Smearing bounds for an electron gas in three bands

Point charges Z fill space on a rigid background of charge density −3/(4πr_s³), with Coulomb forces, in Hartree units. We bound the ground-state energy per particle, ε, at r_s = 0.3, 1, 15 and 100.

Species | Fixed share | Z | Principal masses | Statistics
A | 0.1 | 1 | 1, 1, 2 | Fermi, twelve flavours
B | 0.2 | 1 | 2, 2, 40 | Fermi, six flavours
C | 0.7 | 1 | 5, 5, 10 | Fermi, two flavours

Bounds are rounded outwards (lower ones down, upper ones up), and each species' trial energy is rounded up. Gaps come from the printed numbers.

Following Lieb and Narnhofer, smear each charge over a radius R, with a share Q(y) of it within yR. By Newton's theorem that lowers the repulsion, and with the self-energies Z²α/R added the electrostatic energy is positive. Here α = (1 + ∫₀¹Q²/y² dy)/2. The background costs ZβR²/(2r_s³) more, with β = ∫₀¹y² dQ. The best R = r_s∛(Zα/β) bounds the potential energy by −cZ^(5/3)/r_s, where c = (3/2)∛(α²β).

(a) The density ∝ y³(1 + 5y)(1 − y)² has Q = (84/13)y⁶ + (216/13)y⁷ − (567/13)y⁸ + (280/13)y⁹, so Q²/y² = (7056/169)y¹⁰ + (36288/169)y¹¹ − (48600/169)y¹² − (197904/169)y¹³ + (442449/169)y¹⁴ − (317520/169)y¹⁵ + (78400/169)y¹⁶. Then 2α = 1 + 7056/1859 + 3024/169 − 48600/2197 − 14136/169 + 147483/845 − 19845/169 + 78400/2873 = 2714913/2054195, and β = 63/13 + 168/13 − 2268/65 + 2520/143 = 357/715. So ∛(α/β) = 1.098 and c ≤ 0.9029.

(b) The density ∝ y³(1 + 3y)(1 − y) has Q = (28/13)y⁶ + (48/13)y⁷ − (63/13)y⁸, so Q²/y² = (784/169)y¹⁰ + (2688/169)y¹¹ − (1224/169)y¹² − (6048/169)y¹³ + (3969/169)y¹⁴. Then 2α = 1 + 784/1859 + 224/169 − 1224/2197 − 432/169 + 1323/845 = 144944/120835, and β = 21/13 + 112/39 − 252/65 = 119/195. So ∛(α/β) = 0.9942 and c ≤ 0.9049.

(c) The density ∝ y(1 + 2y)(1 − y⁴) has Q = (90/109)y⁴ + (144/109)y⁵ − (45/109)y⁸ − (80/109)y⁹, so Q²/y² = (8100/11881)y⁶ + (25920/11881)y⁷ + (20736/11881)y⁸ − (8100/11881)y¹⁰ − (27360/11881)y¹¹ − (23040/11881)y¹² + (2025/11881)y¹⁴ + (7200/11881)y¹⁵ + (6400/11881)y¹⁶. Then 2α = 1 + 8100/83167 + 3240/11881 + 2304/11881 − 8100/130691 − 2280/11881 − 23040/154453 + 135/11881 + 450/11881 + 6400/201977 = 251084850/202178977, and β = 60/109 + 720/763 − 36/109 − 720/1199 = 4728/8393. So ∛(α/β) = 1.033 and c ≤ 0.9017.

The uniform ball has α = β = 3/5 and c = 9/10, the best of these. Ideal Fermi seas, with the masses' geometric mean, bound the kinetic energy by (0.1 × 0.057222 + 0.2 × 0.033464 + 0.7 × 0.13828)/r_s² = 0.10921/r_s². From above, fermions take the best of a Fermi sea, a polarized one and a polarized determinant of Gaussians on a bcc lattice. The species are either mixed but independent, or apart in neutral domains, and the table has each one's energy per particle.

r_s | 0.3 | 1 | 15 | 100
ε ≥, (a) | −1.797 | −0.7937 | −0.05971 | −0.009019
ε ≥, (b) | −1.803 | −0.7957 | −0.05985 | −0.009039
ε ≥, (c) | −1.793 | −0.7925 | −0.05963 | −0.009007
ε ≥, uniform balls | −1.787 | −0.7908 | −0.05952 | −0.008990
A mixed | 0.250 (sea) | −0.0585 (sea) | −0.02026 (crystal) | −0.003725 (crystal)
B mixed | −0.146 (sea) | −0.1723 (polarized) | −0.02816 (crystal) | −0.004847 (crystal)
C mixed | 0.195 (sea) | −0.2876 (polarized) | −0.04419 (crystal) | −0.007442 (crystal)
ε ≤, mixed | 0.133 | −0.2416 | −0.03859 | −0.006551
A apart | 2.120 (sea) | 0.0162 (sea) | −0.03623 (crystal) | −0.007588 (crystal)
B apart | 0.201 (sea) | −0.1682 (sea) | −0.04464 (crystal) | −0.008079 (crystal)
C apart | 0.438 (sea) | −0.2927 (polarized) | −0.04918 (crystal) | −0.008344 (crystal)
ε ≤, apart | 0.559 | −0.2369 | −0.04697 | −0.008215
best gap/(0.9/r_s) | 64% | 61% | 21% | 8.6%